Bounds on the spread of a π₂ hole in maleic anhydride

Maleic anhydride, C₄H₂O₃, is the planar ring O–C(O)–CH–CH–C(O), numbered 1 to 5 in that order, with O6 on C2 and O7 on C5. The ring atoms lie on a circle in the yz plane, with z pointing from its centre to O1 and numbers increasing from +z towards +y, and outside bonds are radial. Its bonds, and their symmetric copies, are O1–C2 = 1.38, C2–C3 = 1.49, C3–C4 = 1.35, C2–O6 = 1.19 and C–H = 1.09 Å. Ĥ is the Coulomb Hamiltonian of 8 π electrons (42 more are frozen) in 7 orbitals: π₁² π₂² π₃² π₄² of Hartree–Fock (RHF) in cc-pVDZ, and the 3 virtual π combinations closest to the STO-3G space. Its rounded integrals define a finite-basis problem, not the continuum one. Energies are in eV, with totals counted from E(RHF) = −377.255 Eh. The Fock levels are π₁ −19.07 (45% on O1), π₂ −15.75 (31% each on O6 and O7), π₃ −13.76 (44% on O1), π₄ −11.93 (39% each on C3 and C4), π₅ 2.63 (22% each on C3 and C4), π₆ 7.63 (30% each on C2 and C5) and π₇ 8.98 (27% each on C3 and C4). Percentages are uncertified weights of orbitals on atoms and, below, of vectors in excitations i → a of the RHF determinant (only the largest are listed).

ψ is the lowest of 254 ¹A₁ states (in C₂v). An electron is suddenly removed from π₂. Bound the probability F(t) that the ion is left less than t above ψ, from k Lanczos steps on the normalized hole state. Their diagonal and off-diagonal elements a_k and b_k are fixed by its first 2k energy moments (ψ comes from an untimed, verified diagonalization). Bounds are rounded outwards. Widths are taken from the printed bounds; other table entries, intermediate steps and diagnostics use unrounded values.

The π₂ spin orbital has occupation 0.9741, and its hole spreads over 392 ²A₂ states with mean a₁ = 16.466, against Koopmans' 15.75. The variance, b₁² = 4.081², is 21% π₃ π₄ → π₅, 12% π₁ π₄ → π₅ and 10% π₂ π₄ → π₆. By Cantelli, F(8) ≤ 4.081²/(4.081² + 8.466²) ≈ 0.189 and F(32) ≥ 15.534²/(4.081² + 15.534²) ≈ 0.935.

With a₂ = 25.760 and b₂ = 5.790, the orthonormal polynomials at t = 20 are p₁ = 3.534/4.081 = 0.8660 and p₂ = (−5.760×0.8660 − 4.081)/5.790 = −1.5663. So a line at 20 can hold at most 1/(1 + 0.8660² + 1.5663²) ≈ 0.238. It does so when the Lanczos matrix is extended to 3×3 with the diagonal element 20 − 5.790×0.8660/(−1.5663) ≈ 23.2, which gives the rounded weights 0.7140 at 14.3, 0.2379 at 20 and 0.0481 at 31.1. By the Chebyshev–Markov–Stieltjes inequalities, its weight below t, without and with that line, encloses the true one: F(20) is in [0.713, 0.952]. No gap is needed.

The chain goes on with (a, b) = (31.6, 10.5), (40.6, 13.6), …, and 32 steps take 3 ms. The table bounds F(t), and its last row the most that any cell of a fine partition of the energy axis can hold:
t | k = 1 | k = 2 | k = 4 | k = 8 | k = 16 | k = 32
8 | [0, 0.189] | [0, 0.027] | [0, 0.002] | [0, 0.001] | [0, 0.001] | [0, 0.001]
12 | [0, 0.456] | [0, 0.173] | [0, 0.028] | [0, 0.001] | [0, 0.001] | [0, 0.001]
14 | [0, 0.733] | [0, 0.611] | [0, 0.424] | [0, 0.081] | [0, 0.001] | [0, 0.001]
16 | [0, 0.988] | [0.135, 0.921] | [0.528, 0.846] | [0.725, 0.776] | [0.746, 0.748] | [0.746, 0.747]
18 | [0.123, 1] | [0.552, 0.937] | [0.714, 0.876] | [0.746, 0.826] | [0.754, 0.810] | [0.791, 0.792]
20 | [0.428, 1] | [0.713, 0.952] | [0.760, 0.921] | [0.770, 0.911] | [0.797, 0.888] | [0.811, 0.814]
24 | [0.773, 1] | [0.821, 0.989] | [0.840, 0.980] | [0.878, 0.961] | [0.895, 0.947] | [0.910, 0.924]
32 | [0.935, 1] | [0.962, 1] | [0.969, 1] | [0.978, 1] | [0.987, 0.999] | [0.992, 0.998]
any one line | ≤ 1 | ≤ 0.90 | ≤ 0.82 | ≤ 0.77 | ≤ 0.75 | ≤ 0.75

Diagonalization (uncertified) finds the main lines 0.75 at 14.46 (70% π₂ hole), 0.045 at 17.60 (44% π₄² → π₅), 0.079 at 20.25 (18% π₃ π₄ → π₅) and 0.031 at 25.23 (6.7% π₁² → π₅). By k = 32, at least 25% of the π₂ hole is provably outside its strongest line.

For each hole, the same bounds on F at a window's two ends bound the weight in it:
hole | occupation | a₁ | b₁ | k | heaviest Ritz line | window | weight in it
π₁ | 0.991 | 19.08 | 3.93 | 32 | 0.757 at 17.44 | 15 to 19 | [0.756, 0.757]
π₂ | 0.974 | 16.47 | 4.08 | 32 | 0.746 at 14.46 | 12 to 16 | [0.746, 0.747]
π₃ | 0.982 | 14.08 | 4.61 | 32 | 0.864 at 12.78 | 11 to 15 | [0.904, 0.905]
π₄ | 0.961 | 12.48 | 3.24 | 32 | 0.893 at 11.71 | 10 to 14 | [0.948, 0.949]